Moment hierarchy for the transverse-field Ising antiferromagnet on the J₁–J₂ square lattice, J = (1, 0.3), h = 1

Spins 1/2 with Pauli matrices X, Y, Z sit on the infinite J₁–J₂ square lattice. Its 2D cell has one site (A), and A(1,0) is A shifted by (1,0) cells. Each cell's four bonds form two symmetry classes:
class 1, J₁ = 1: A–A(1,0), A–A(0,1) (first neighbours, making a connected net)
class 2, J₂ = 0.3: A–A(1,1), A–A(1,−1) (second neighbours, making separate nets)
H = Σ J ZᵢZⱼ − h Σ Xᵢ counts each bond once, with h = 1. Bound the ground-state energy per site, e.

Bounds and proved ranges are rounded outwards (lower ends down, upper ends up). Gaps and percentages come from the printed numbers.

Let z₁, z₂ be the means of ⟨ZZ⟩ over each class and x that of ⟨X⟩ over the sites. Then e = 2z₁ + 0.6 z₂ − x. Squares give a first bound. Products are symmetrized, so that anticommuting strings cancel, and a string outside H is bounded by ±1.
Call A site 0 and A(1,0), A(−1,0), A(0,1), A(0,−1), A(1,1), A(1,−1), A(−1,1), A(−1,−1) sites 1 to 8, with T₁ = Z₀Z₁+Z₀Z₂+Z₀Z₃+Z₀Z₄, T₂ = Z₀Z₅+Z₀Z₆+Z₀Z₇+Z₀Z₈ and T₃ = X₀. For V = −1.7 − 0.5 T₁ + T₃,
  0 ≤ V² = 2.89 + 1.7 T₁ − 3.4 T₃ + 0.25 T₁² − T₁T₃ + T₃².
On average T₁ = 4z₁, T₃ = x, T₁² ≤ 8 + 8z₂, T₁T₃ = 0 and T₃² = 1, so 6.8 z₁ + 2z₂ − 3.4 x ≥ −5.89.
Multiplying by 5/17 gives e ≥ −1.73236 + R, with the remainder R = 0.01177 z₂ (rounded away from zero). Since z₂ ≥ −1, R ≥ −0.01177. So e ≥ −1.7442.

Any state bounds e from above. These repeat a unit along the given cell vectors, perhaps with commuting or disjoint gates on top, so that interval arithmetic can evaluate them on the infinite lattice.
optimized unit | repeated by | e ≤
two unentangled spins | (1,1) (1,−1) | −1.5785
two spins with 8 commuting gates exp(−iθSᶻSᶻ), one a bond, in local axes | (1,1) (1,−1) | −1.5833
one 16-site cluster | (4,0) (0,4) | −1.5821
one 16-site cluster joined by three 4-site gates | (4,0) (0,4) | −1.5835

The matrix ⟨P†Q⟩ over any list of operators is positive semidefinite in every state. A ground state averaged over symmetries keeps its energy, so entries can be equated under translations and 8 point operations, and many vanish or coincide by spin symmetries and time reversal. Optimizing over the remaining entries, or moments, is a semidefinite program, whose dual certificate is verified in interval arithmetic. The list is centred on A, with 1 included, and reach is the sum of an operator's sites' distances from the centre, in bonds. For example, with A, A(1,0), A(1,1), A(−1,0) as sites 0 to 3, the matrix's real part includes
P \ Q | Z₀ | Z₁ | Z₂ | Z₃ | iY₀
Z₀ | 1 | z₁ | z₂ | z₁ | x
Z₁ | z₁ | 1 | z₁ | ⟨Z₁Z₃⟩ | 0
Z₂ | z₂ | z₁ | 1 | ⟨Z₂Z₃⟩ | 0
Z₃ | z₁ | ⟨Z₁Z₃⟩ | ⟨Z₂Z₃⟩ | 1 | 0
iY₀ | x | 0 | 0 | 0 | 1

rung | operators added (how many) | moments | e ≥ | relative gap to −1.5835 | uncertified z₁, z₂, x | seconds
1 | X, Y, Z to reach 1 (27); H's own bond strings to reach 1 (8) | 23 | −1.6244 | 2.6% | −0.82, 0.77, 0.45 | <0.1
2 | X, Y, Z to reach 2 (75); H's own bond strings to reach 3 (52) | 127 | −1.6121 | 1.8% | −0.83, 0.80, 0.42 | <0.1
3 | other Pauli strings on bonds to reach 1 (64) | 275 | −1.5875 | 0.25% | −0.85, 0.84, 0.39 | 0.2
4 | products of spins two steps apart to reach 2 (288) | 1238 | −1.5849 | 0.088% | −0.85, 0.85, 0.38 | 2
5 | X, Y, Z to reach 3 (147); H's own bond strings to reach 4 (72); other Pauli strings on bonds to reach 3 (416) | 3288 | −1.5842 | 0.044% | −0.86, 0.85, 0.38 | 27

Starting from rung 4's −1.5849, each group of operators is either dropped or extended by one shell, and the extensions' gains were used to choose rung 5:
operators | e ≥ if dropped | next reach (how many) | moments | e ≥ if extended
X, Y, Z | −1.5852 | 3 (147) | 1611 | −1.5848
H's own bond strings | −1.5864 | 4 (72) | 1381 | −1.5849
other Pauli strings on bonds | −1.5863 | 2 (160) | 1462 | −1.5845
products of spins two steps apart | −1.5875 | not run | – | –
Dropping products of spins two steps apart costs most, 0.0026 or 186% of that rung's gap. Of the extensions that were run, that of other Pauli strings on bonds gains most, 0.0004 or 29% of that rung's gap.

Rung 5 raises the −1.7442 worked out above to −1.5842, with a separate certificate that isn't printed. So −1.5842 ≤ e ≤ −1.5835. Diagonalizing 16 sites with periods (4,0) (0,4) gives an uncertified −1.5837. Minimizing and maximizing a mean under rung 4 and e ≤ −1.5835 bounds it too.
symmetry-averaged mean | rung 5, uncertified | best trial state | proved range
z₁ | −0.856 | −0.858 | −0.880 to −0.826
z₂ | 0.848 | 0.851 | 0.813 to 0.874
x | 0.381 | 0.378 | 0.349 to 0.419
ZZ on A–A(2,0) (2 steps) | 0.849 | not run | 0.815 to 0.875
ZZ on A–A(2,1) (2 steps) | −0.848 | not run | −0.874 to −0.812
ZZ on A–A(3,0) (3 steps) | −0.849 | not run | −0.878 to −0.811
ZZ on A–A(3,1) (3 steps) | 0.849 | not run | not run
ZZ on A–A(4,0) (4 steps) | 0.850 | not run | not run

At other values of h, rung 4 and a state with commuting gates, its repeating unit and angles chosen afresh for each row, give these bounds, beside the rung's uncertified means:
h | e ≥ | e ≤ | relative gap | z₁ | z₂ | x | ZZ on A–A(2,0)
0.25 | −1.4112 | −1.4111 | 0.0071% | −0.99 | 0.99 | 0.09 | 0.99
0.5 | −1.4450 | −1.4449 | 0.0069% | −0.97 | 0.97 | 0.18 | 0.97
0.75 | −1.5024 | −1.5019 | 0.033% | −0.92 | 0.92 | 0.28 | 0.92
1.25 | −1.6954 | −1.6906 | 0.28% | −0.75 | 0.73 | 0.50 | 0.73
1.5 | −1.8378 | −1.8260 | 0.65% | −0.60 | 0.55 | 0.64 | 0.56
2 | −2.2245 | −2.1999 | 1.1% | −0.28 | 0.13 | 0.88 | 0.16